Young-diagram inequalities for an SU(3) strip with four sites and one square per cell

For each n ∈ ℤ, the sites aₙ, bₙ, cₙ and dₙ have three states (colours), P swaps two sites, and

H = Σₙ [P(aₙ, bₙ) + P(aₙ, cₙ) + P(aₙ, aₙ₊₁) + 2 [P(bₙ, dₙ) + P(cₙ, dₙ)]].

Bound the ground-state energy per cell, e, in exact rationals.

Bounds and percentage ranges are rounded outwards (lower ends down, upper ends up), but values after ≈ are rounded to the nearest. The gap and percentages come from the printed bounds.

Averaged over n, let x = ⟨P(aₙ, bₙ) + P(aₙ, cₙ)⟩/2, y = ⟨P(aₙ, aₙ₊₁)⟩ and z = ⟨P(bₙ, dₙ) + P(cₙ, dₙ)⟩/2, so that e = 2x + y + 4z. A block here is two groups of sites, with one coupling inside each and one between them. The sum P(A) of all swaps in a group equals Σ(column − row) over the boxes of its Young diagram, which has at most three rows and is written by row lengths. The swaps across are P(A; B) = P(A ∪ B) − P(A) − P(B), and α⊗β → γ gives the diagrams of A, B and A ∪ B. A block's lowest level, averaged over its images under the lattice's symmetries, is a linear inequality on the means, and a linear program combines these.

Single bonds give x ≥ −1, y ≥ −1 and z ≥ −1, so e ≥ −2 − 1 − 4 = −7. Such blocks of three gain nothing in x, y and z alone.

Blocks of four sites:
- P(a₁, d₁; b₁, c₁) is least for [11]⊗[2] → [211], at −2 + 1 − 1 = −2, tied with [2]⊗[11] → [211] and [2]⊗[2] → [22], so x + z ≥ −1 (the last optimum had −2).
Then e = 2(x + z) + y + 2z ≥ −2 − 1 − 2 = −5. An optimal point is x = 0, y = −1, z = −1. Such blocks of five or six gain nothing in x, y and z alone.

All two-group blocks of up to six among nine consecutive sites (ordered a₁, b₁, c₁, d₁, a₂, …), with 18 unknowns, stay at −5.

From above, take products of antisymmetrized blocks. A swap is −1 inside one, and between blocks its mean is the chance of equal colours. Periods of 1, 2 and 3 cells were searched.
- Single sites, repeated every two cells: give colour 1 to a₁, d₁, b₂, c₂ and colour 2 to b₁, c₁, a₂, d₂. Then x = 0, y = 0 and z = 0, so e ≤ 0.
- Pairs, repeated every two cells: antisymmetrize a₁b₁ in colours {1, 2}, c₁d₁ in colours {1, 3}, a₂b₂ in colours {1, 3} and c₂d₂ in colours {1, 2}. Then x = (−2×1 + 2×1/4)/4 = −3/8, y = 1/4 and z = (−2×1 + 2×1/4)/4 = −3/8, so e ≤ −2.
- Up to three sites, repeated every three cells: antisymmetrize a₁a₂a₃ in a singlet, b₁c₁d₁ in a singlet, b₂c₂d₂ in a singlet and b₃c₃d₃ in a singlet. Then x = 1/3, y = (−2×1 + 1/3)/3 = −5/9 and z = −1, so e ≤ −35/9 ≈ −3.8889.

Numerically, weighted clusters of 9 sites certify e ≥ −4.473 (0.2 s for the best cluster tried), and a matrix-product state of bond dimension 32 certifies e ≤ −4.177 (3 s). The gap between the rational bounds −5 and −35/9 is 1.11, about 17% of the best upper bound's depth below the infinite-temperature energy of 7/3. By the numerical bounds, the rational lower bound's own error is 47 to 75% of that gap.

The matrix-product state has x = 0.1580, y = −0.6465 and z = −0.9617 (uncertified). Its excess over −5, which includes its own error, is the sum of each inequality's slack times its multiplier:

inequality | slack | multiplier | product
x + z ≥ −1 | 0.1963 | 2 | 0.3926
y ≥ −1 | 0.3535 | 1 | 0.3535
z ≥ −1 | 0.0383 | 2 | 0.0766

These products, from the rounded means, add up to 0.8227.

With coupling J on the z bonds, e = 2x + y + 2Jz. Other blocks then matter too:
- P(a₁, b₂, c₂, a₃; a₂) is least for [22]⊗[1] → [221], at −2 − 0 = −2, tied with [31]⊗[1] → [311], so x + y ≥ −1.
- P(b₁, c₁, a₂; a₁) is least for [21]⊗[1] → [211], at −2 − 0 = −2, so 2x + y ≥ −2.

J | optimal x, y, z | e ≥
0 to 1/2 | −1, 0, 0 | −2
1/2 to 4 | 0, −1, −1 | −1 − 2J